Necessary and sufficient conditions for the Tietz potential to bind in two dimensions

In the continuum in two dimensions, H = −∇² − g v(r) (ħ = 1, mass ½), with v(r) = 1/(r(1 + r)²). For angular momenta m = 1, 2, 3, 4, 5, 7 and 8, bound the coupling at which the first bound state appears.

Bounds and their coefficients are rounded outwards (lower bounds down, sufficient couplings up). The table of lower bounds and the errors come from the printed numbers; errors marked "under" are worst cases, rounded up.

With t = ln r and λ = m, a sector binds exactly when some w(t), which stands for the radial function, has ∫(w′² + λ²w²) dt < g∫q w² dt, where q = r²v. Hölder's inequality and the sharp Sobolev inequality on the line then require g^p I(p) ≥ C(2λ)^(2p−1), with I(p) = ∫q^p dt and C = p^p Γ(p)²/((p − 1)^(p−1) Γ(2p)) (Glaser–Martin–Grosse–Thirring). p = 1 is Bargmann's condition.

I(1) = ∫ 1/(1 + r)² dr = 1, so g ≥ 2λ
I(5/4) = ∫ r^(1/4)/(1 + r)^(5/2) dr ≈ 0.618025, so g ≥ 3.7892λ^(6/5)
I(3/2) = ∫ √r/(1 + r)³ dr = π/8 ≈ 0.392699, so g ≥ 4.7622λ^(4/3)
I(2) = ∫ r/(1 + r)⁴ dr = 1/6 ≈ 0.166667, so g ≥ 5.6568λ^(3/2)
I(3) = ∫ r²/(1 + r)⁶ dr = 1/30 ≈ 0.0333333, so g ≥ 6λ^(5/3)
I(4) = ∫ r³/(1 + r)⁸ dr = 1/140 ≈ 0.00714286, so g ≥ 5.9023λ^(7/4)
I(6) = ∫ r⁵/(1 + r)¹² dr = 1/2772 ≈ 0.000360750, so g ≥ 5.5919λ^(11/6)
p → ∞ is Hardy's bound. q peaks at r ≈ 1.00, where dq/dr = −(r − 1)/(1 + r)³ vanishes, and q ≤ 0.25 gives g ≥ 4λ².

The resulting lower bounds on g are:
m | p = 1 | 5/4 | 3/2 | 2 | 3 | 4 | 6 | ∞
1 | 2.00 | 3.78 | 4.76 | 5.65 | 6.0000 | 5.902 | 5.59 | 4.00
2 | 4.00 | 8.70 | 11.9 | 15.9 | 19.04 | 19.85 | 19.927 | 16.0
3 | 6.00 | 14.1 | 20.6 | 29.3 | 37.4 | 40.3 | 41.906 | 36.0
4 | 8.00 | 19.9 | 30.2 | 45.2 | 60.4 | 66.7 | 71.01 | 64.0
5 | 10.0 | 26.1 | 40.7 | 63.2 | 87.7 | 98.6 | 106.9 | 100
7 | 14.0 | 39.1 | 63.7 | 104 | 153 | 177 | 198 | 196
8 | 16.0 | 45.9 | 76.1 | 127 | 192 | 224 | 253 | 256

Any trial w gives a sufficient coupling, the left side's integral over the right's. Calogero's has a kink at r = R, and the Sobolev optimizers are smooth.
m = 1: min(r/R, R/r) with R = 1 gives 2/0.22741, or 8.80. sech²(ln(r)/2) gives (16/5)/0.5333333, or 6.000001.
m = 2: min(r/R, R/r)² with R = 1 gives 4/0.12149, or 33.0. sech⁵(2 ln(r)/5) gives (2048/231)/0.441822, or 20.067.
m = 3: min(r/R, R/r)³ with R = 1 gives 6/0.082234, or 73.0. sech⁵(3 ln(r)/5) gives (1024/77)/0.316078, or 42.075.
m = 4: min(r/R, R/r)⁴ with R = 1 gives 8/0.062026, or 129.0. sech⁸(ln(r)/2) gives (262144/12155)/0.29953837, or 72.00001.
m = 5: min(r/R, R/r)⁵ with R = 1 gives 10/0.049755, or 201. sech⁸(5 ln(r)/8) gives (65536/2431)/0.244617, or 110.21.
m = 7: min(r/R, R/r)⁷ with R = 1.1 gives 14/0.035544, or 394. sech⁸(7 ln(r)/8) gives (458752/12155)/0.178078, or 212.0.
m = 8: min(r/R, R/r)⁸ with R = 1.1 gives 16/0.031119, or 515. sech⁸(ln r) gives (524288/12155)/0.156569, or 275.5.

A validated node count gives the true thresholds, and relative errors are measured from the middle of its interval. The table has them for the better upper bound and for the best finite p above. Its last columns share out the latter's loss, unless that is negligible, between the two inequalities, in the true state (uncertified).
m | between | upper bound's error | p | its error | Hölder's share | Sobolev's
1 | 5.9999999 and 6.0000001 | 0.000017% | 3 | under 2×10⁻⁶% | – | –
2 | 19.9999 and 20.0001 | 0.34% | 6 | 0.37% | 55% | 45%
3 | 41.9999 and 42.0001 | 0.18% | 6 | 0.22% | 54% | 46%
4 | 71.999999 and 72.000001 | 0.000014% | 6 | 1.4% | 53% | 47%
5 | 109.999 and 110.001 | 0.19% | 6 | 2.8% | 53% | 47%
7 | 209.99 and 210.01 | 0.95% | 6 | 5.7% | 53% | 47%
8 | 271.99 and 272.01 | 1.3% | 6 | 7.0% | 53% | 47%